A renormalized lower bound for a spin-½ chain with XXZ, ZXX, XZX and X terms

Each site n ∈ ℤ has a spin ½, with Pauli matrices Xₙ, Yₙ, Zₙ, and

H = Σₙ [XₙXₙ₊₁Zₙ₊₂ + ZₙXₙ₊₁Xₙ₊₂ + 0.5 XₙZₙ₊₁Xₙ₊₂ + Xₙ].

Bound the ground-state energy per site, e, by consistent marginals that a matrix-product tensor compresses.

Bounds are rounded outwards (lower ones down, upper ones up). Gaps come from the printed numbers.

Take the matrix-product state with A(↑) = [[−3, 2], [−2, −2]] and A(↓) = [[5, 1], [−1, 0]]. On the entries 11, 12, 22 of a symmetric M, its transfer map M → ΣAMAᵀ is [[34, −2, 5], [1, 1, −4], [5, 8, 4]], with leading eigenvalue 34.80. Contracting with the left and right fixed points [[0.858, −0.009], [−0.009, 0.142]] and [[0.858, 0.009], [0.009, 0.142]] (shown rounded) gives ⟨XₙXₙ₊₁Zₙ₊₂⟩ = −0.442858, ⟨ZₙXₙ₊₁Xₙ₊₂⟩ = −0.442858, ⟨XₙZₙ₊₁Xₙ₊₂⟩ = −0.570460 and ⟨Xₙ⟩ = −0.794048, so e ≤ −1.9649. Bond dimension χ = 32 gives e ≤ −1.99928. The best product state found has −1.80365, which puts the correlation energy at about 0.19563. Gaps to −1.99928, in brackets below, are fractions of that.

Minimizing the energy over density matrices of a window whose left and right marginals agree gives e ≥ −2.693 on 3 sites (355%), −2.100 on 4 (51%), −2.028 on 5 (15%), −2.017 on 6 (9.1%) and −2.0070 on 7 (3.9%), the last in 3 s.

Beyond six sites, keep only ω = (1⊗W⊗1)ρ(1⊗W⊗1)ᵀ, of side 4χ², where W sends the inner spins to the product of their matrices: ↑↑ → [[5, −10], [10, 0]], ↑↓ → [[−17, −3], [−8, −2]], ↓↑ → [[−17, 8], [3, −2]], ↓↓ → [[24, 5], [−5, −1]], and so on. If R and L multiply in one more spin's matrix on the right and on the left, the next length's ω′ ⪰ 0 has tr_right ω′ = (1⊗R)ω(1⊗R)ᵀ and tr_left ω′ = (L⊗1)ω(L⊗1)ᵀ. The true state meets all these conditions whatever the tensor, so each entry below is a lower bound on e. A column ends when it stalls, closes the gap or grows costly.

sites | side of ρ | the tensor above | a χ = 3 tensor with energy −1.9965 | a χ = 4 tensor with energy −1.9981
8 | 256 | −2.0046 (2.7%), 0.3 s | −2.0018 (1.3%), 0.8 s | −2.0015 (1.1%), 6 s
12 | 4096 | −2.0042 (2.5%), 0.5 s | −2.00001 (0.37%), 2 s | −1.99966 (0.19%), 19 s
16 | 65536 | −2.0042 (2.5%), 0.7 s | −1.99991 (0.32%), 4 s | −1.99954 (0.13%), 36 s
24 | 2²⁴ | not run | −1.99990 (0.32%), 8 s | −1.99953 (0.13%), 67 s

Compression leaves a gap of 0.00025 at best in this table, 31 times smaller than the 0.00772 of seven full sites. A random χ = 2 tensor gives −2.016 (8.5%) on 12 sites. Altogether −1.99953 ≤ e ≤ −1.99928. The lower bound comes from the table's entry for 24 sites and χ = 4, and the upper from the state with χ = 32, by separate certificates that are not printed.

uncertified mean | optimum on 24 sites, χ = 4 | a trial state of large χ
XₙXₙ₊₁Zₙ₊₂ | −0.4719 | −0.4715
ZₙXₙ₊₁Xₙ₊₂ | −0.4719 | −0.4715
XₙZₙ₊₁Xₙ₊₂ | −0.5441 | −0.5440
Xₙ | −0.7837 | −0.7843